Hydrogen in a hard sphere with a field gradient and an electric field

In atomic units and without spin, H = ½p² − 1/r − 0.07(2z² − x² − y²) + 0.3z in the continuum ball r < 3, with ψ = 0 at its wall. Enclose E, the lowest level with L_z = 0. Levels are counted within that sector.

Bounds are rounded outwards (lower ones and floors down, upper ones up). Gaps come from the printed numbers.

Split off U = −0.07(2z² − x² − y²) + 0.3z, which is at least −1.26 − 0.9 = −2.16 in the ball. The rest separates, and local energies bound its first levels:
level | orbital | at least | with U = −2.16
1 | 1s | −0.424 | −2.584
2 | 2p | 0.481 | −1.679
3 | 2s | 1.111 | −1.049
4 | 3d | 1.292 | −0.868
5 | 4f | 2.203 | 0.043
6 | 3p | 2.516 | 0.356
7 | 5g | 3.237 | 1.077

Try f = (3 − r)Y(0, 0), where Y(ℓ, m) are normalized spherical harmonics with Condon–Shortley signs.
  (2z² − x² − y²)Y(0, 0) = r²[(2√5/5)Y(2, 0)], and ⟨r²⟩ = 18/7.
  zY(0, 0) = r[(√3/3)Y(1, 0)], and ⟨r⟩ = 3/2.
With ⟨½p²⟩ = 5/9 and ⟨1/r⟩ = 5/6, E ≤ 5/9 − 5/6 ≤ −0.277, and the variance is 0.4082. Temple's bound E ≥ ⟨H⟩ − variance/(ρ − ⟨H⟩) needs a floor ρ under level 2 but above ⟨H⟩, and −1.679 is too low.

To raise it, replace U by sU − 2.16(1 − s), so that every level rises with s. A floor ρ for one level then stays valid at larger s. There, each negative root of (H − ρ)v = μ(H − ρ)²v in a basis gives a floor ρ + 1/μ for one of the levels below (Lehmann). With 105 polynomials, and each s chosen beforehand from their Ritz values:
s | floor used | new floors, from level 1 | seconds, given the matrices
0.3 | 1.077 for level 7 | −1.943, −1.095, −0.418, −0.249, 0.636, 0.954 | 0.004
0.4 | 0.954 for level 6 | −1.732, −0.905, −0.214, −0.036, 0.831 | 0.004
0.75 | 0.831 for level 5 | −1.013, −0.262, 0.493, 0.715 | 0.004
0.8 | 0.715 for level 4 | −0.913, −0.172, 0.595 | 0.004
1 | 0.595 for level 3 | −0.522, 0.185 | 0.004
With ρ = 0.185 as the floor for level 2, the single function f gives E ≥ −0.2778 − 0.4082/0.4628 ≥ −1.16. Three orthogonal functions, each normalized, do better:
function | row of H | row of H² | coefficient
(3 − r)Y(0, 0) | −0.278, 0.441, 0.278 | 0.4853, 0.5810, 0.0454 | 5
(3 − r)(r − 3/2)Y(0, 0) | 0.441, 1.167, 0.184 | 0.5810, 3.2637, 0.4685 | −1
r(3 − r)Y(1, 0) | 0.278, 0.184, 0.373 | 0.0454, 0.4685, 0.7793 | −1
That mixture has ⟨H⟩ ≈ −12.232/27 ≈ −0.453, ⟨H²⟩ ≈ 10.8485/27 ≈ 0.4018 and variance 0.197, so −0.77 ≤ E ≤ −0.45.

Lehmann's lower bound is Temple's for the best mixture. Here it and Ritz's upper bound use polynomials in r, x, y and z that vanish at the wall, and Δ ≈ 0.707 is the distance to level 2.
degree | functions | Lehmann from 0.185 | Ritz | gap/Δ | seconds, given the matrices
1 | 1 | −1.16 | −0.27 | 1.3 | 0.002
2 | 3 | −0.75 | −0.46 | 0.41 | 0.003
3 | 6 | −0.551 | −0.511 | 0.057 | 0.003
4 | 10 | −0.5228 | −0.5200 | 0.0040 | 0.003
5 | 15 | −0.52164 | −0.52127 | 5.2e-4 | 0.003
7 | 28 | −0.521466 | −0.521446 | 2.8e-5 | 0.003
9 | 45 | −0.52144777 | −0.52144759 | 2.5e-7 | 0.004
The first floor, −1.679, is below E itself.

The best function has ⟨2z² − x² − y²⟩ ≈ 1.02 (f has 0) and ⟨z⟩ ≈ −0.574 (f has 0), and its largest weights are 0.8713 on Y(0, 0), 0.1046 on Y(1, 0), 0.0219 on Y(2, 0), 0.0020 on Y(3, 0) and 1.9e-4 on Y(4, 0) (uncertified).

Scaling the applied fields:
factor | steps in s | level 2's floor before | after | lower | upper
0.1 | 1 | 0.265 | 0.462 | −0.42464 | −0.42463
0.3 | 1 | −0.167 | 0.417 | −0.43040 | −0.43039
0.7 | 3 | −1.031 | 0.296 | −0.46535 | −0.46534
1 | 5 | −1.679 | 0.185 | −0.52145 | −0.52144
1.3 | 6 | −2.327 | 0.073 | −0.61515 | −0.61514